Bottom of the lowest band, from local energies, in a hexagonal lattice with plane group p31m

A particle in the infinite continuum has H = −∇² + V, where

V = 0.3 C₁ + 0.2 C₂ + 0.2 C₃
C₁ = cos x + cos y + cos(x − y)
C₂ = sin(2x − y) − sin(x − 2y) − sin(x + y)
C₃ = cos 2x + cos 2y + cos(2x − 2y)

The coordinates are the phases bᵢ·r of the cell's reciprocal basis, so ∇² = ∂x² + ∂x∂y + ∂y², with energies in units of ħ²b₁²/2m. Reciprocal vectors G = (h, j) have integer entries, and |G|² = h² + hj + j². Bound the least energy E₀, which is measured from V's mean.

Bounds are rounded outwards (lower ones down, upper ones up). Percentages come from the printed numbers.

Term by term V ≥ −(0.3×3 + 0.2×3 + 0.2×3) = −2.1, and subdividing the cell proves V ≥ v = −0.751. To improve on E₀ ≥ −0.751, write H = (∇ + ∇S)†·(∇ + ∇S) + ε, with S real and periodic. Here ε = V + ∇²S − |∇S|² is the local energy of exp(−S). The first term is nonnegative and annihilates exp(−S), so min ε ≤ E₀ ≤ max ε (Barta).

Build S from C₁, C₂ and C₃. Each symmetrized wave C below has −∇²C = tC, so its coefficient in ∇Cᵢ·∇Cⱼ is that in CᵢCⱼ times (tᵢ + tⱼ − t)/2.

wave | t | size at most
C₁ | 1 | 3
C₂ | 3 | 3
C₃ | 4 | 3
C₄ = cos(2x − y) + cos(x − 2y) + cos(x + y) | 3 | 3
C₅ = cos(3x − 2y) + cos(3x − y) + cos(2x − 3y) + cos(2x + y) + cos(x − 3y) + cos(x + 2y) | 7 | 6
C₆ = sin(3x − 2y) + sin(3x − y) − sin(2x − 3y) − sin(2x + y) − sin(x − 3y) − sin(x + 2y) | 7 | 6
C₇ = cos 3x + cos 3y + cos(3x − 3y) | 9 | 3
C₈ = cos(4x − 2y) + cos(2x − 4y) + cos(2x + 2y) | 12 | 3
C₉ = sin(4x − 3y) + sin(4x − y) − sin(3x − 4y) − sin(3x + y) − sin(x − 4y) − sin(x + 3y) | 13 | 6
C₁₀ = cos 4x + cos 4y + cos(4x − 4y) | 16 | 3

C₁² = 3/2 + C₁ + C₄ + (1/2) C₃, so |∇C₁|² = 3/2 + (1/2) C₁ − (1/2) C₄ − (1/2) C₃
C₁C₂ = (1/2) C₆, so ∇C₁·∇C₂ = −(3/4) C₆
C₁C₃ = (1/2) C₁ + C₄ + (1/2) C₅ + (1/2) C₇, so ∇C₁·∇C₃ = C₁ + C₄ − (1/2) C₅ − C₇
C₂² = 3/2 − C₄ + C₇ − (1/2) C₈, so |∇C₂|² = 9/2 − (3/2) C₄ − (3/2) C₇ + (3/2) C₈
C₂C₃ = −(1/2) C₆ + (1/2) C₉, so ∇C₂·∇C₃ = −(3/2) C₉
C₃² = 3/2 + C₃ + C₈ + (1/2) C₁₀, so |∇C₃|² = 6 + 2 C₃ − 2 C₈ − 2 C₁₀

For S = s₁C₁ + s₂C₂ + s₃C₃, ε has mean −1.5 s₁² − 4.5 s₂² − 6 s₃², and its terms include C₁ times 0.3 − s₁ − 0.5 s₁² − 2 s₁s₃, C₂ times 0.2 − 3 s₂ and C₃ times 0.2 − 4 s₃ + 0.5 s₁² − 2 s₃².

The coefficients 0.3, 1/15 and 0.05 would make ∇²S cancel V. Tuned for a term-by-term estimate, S = 0.24 C₁ + 0.066 C₂ + 0.056 C₃ gives
ε = −0.124818 + 0.00432 C₁ + 0.002 C₂ − 0.001472 C₃ + 0.008454 C₄ + 0.01344 C₅ + 0.02376 C₆ + 0.033414 C₇ − 0.000262 C₈ + 0.011088 C₉ + 0.006272 C₁₀.
The waves add up to at most 0.4584 in size, so E₀ ≥ −0.584.

Tuned for the true minimum, S = 0.2 C₁ + 0.054 C₂ + 0.047 C₃ gives
ε = −0.086376 + 0.0612 C₁ + 0.038 C₂ + 0.027582 C₃ + 0.005574 C₄ + 0.0094 C₅ + 0.0162 C₆ + 0.023174 C₇ + 0.000044 C₈ + 0.007614 C₉ + 0.004418 C₁₀.
At (0, π/2), ε ≈ −0.182, and subdivision proves −0.189 ≤ ε ≤ 0.34 everywhere.

Since min ε is concave in S, it can be maximized numerically, and then proved by subdivision. The listed waves join S in order of their terms' sizes in the last ε above. The shortfall is measured from the upper end of −0.12320 ≤ E₀ ≤ −0.12319, which Ritz's method and a Schur complement give in 490 fully symmetric functions (the ground state is positive, so it has that symmetry).

waves in S | rounded coefficients of C₁, C₂, C₃ | E₀ ≥ | relative shortfall | time
C₁, C₂ and C₃ | 0.20, 0.053, 0.047 | −0.1887 | 53% | 42 ms
+ C₆, C₇ | 0.22, 0.063, 0.050 | −0.1546 | 25% | 27 ms
+ C₄, C₅, C₉ | 0.23, 0.064, 0.053 | −0.1358 | 10% | 64 ms
+ C₈, C₁₀ | 0.23, 0.064, 0.053 | −0.1294 | 5.0% | 88 ms
+ 10 more from the previous row's ε | 0.23, 0.065, 0.053 | −0.1255 | 1.9% | 0.8 s
+ 20 more from the previous row's ε | 0.23, 0.065, 0.053 | −0.1249 | 1.4% | 0.7 s

Add one wave to C₁, C₂ and C₃ and optimize again, for six of the seven others. C₄ with a rounded coefficient of −0.0089 gives E₀ ≥ −0.1785 (removing 16% of the shortfall), C₅ with 0.0016 gives −0.1761 (19%), C₆ with 0.0025 gives −0.1658 (35%), C₇ with 0.0022 gives −0.1793 (14%) and C₉ with 0.0012 gives −0.1780 (16%). C₁₀ removes little or nothing.

Second-order perturbation theory gives −0.3²×(3/2)/1 − 0.2²×(3/2)/3 − 0.2²×(3/2)/4 ≈ −0.1700, which is provably too low, by about 38% of |E₀|.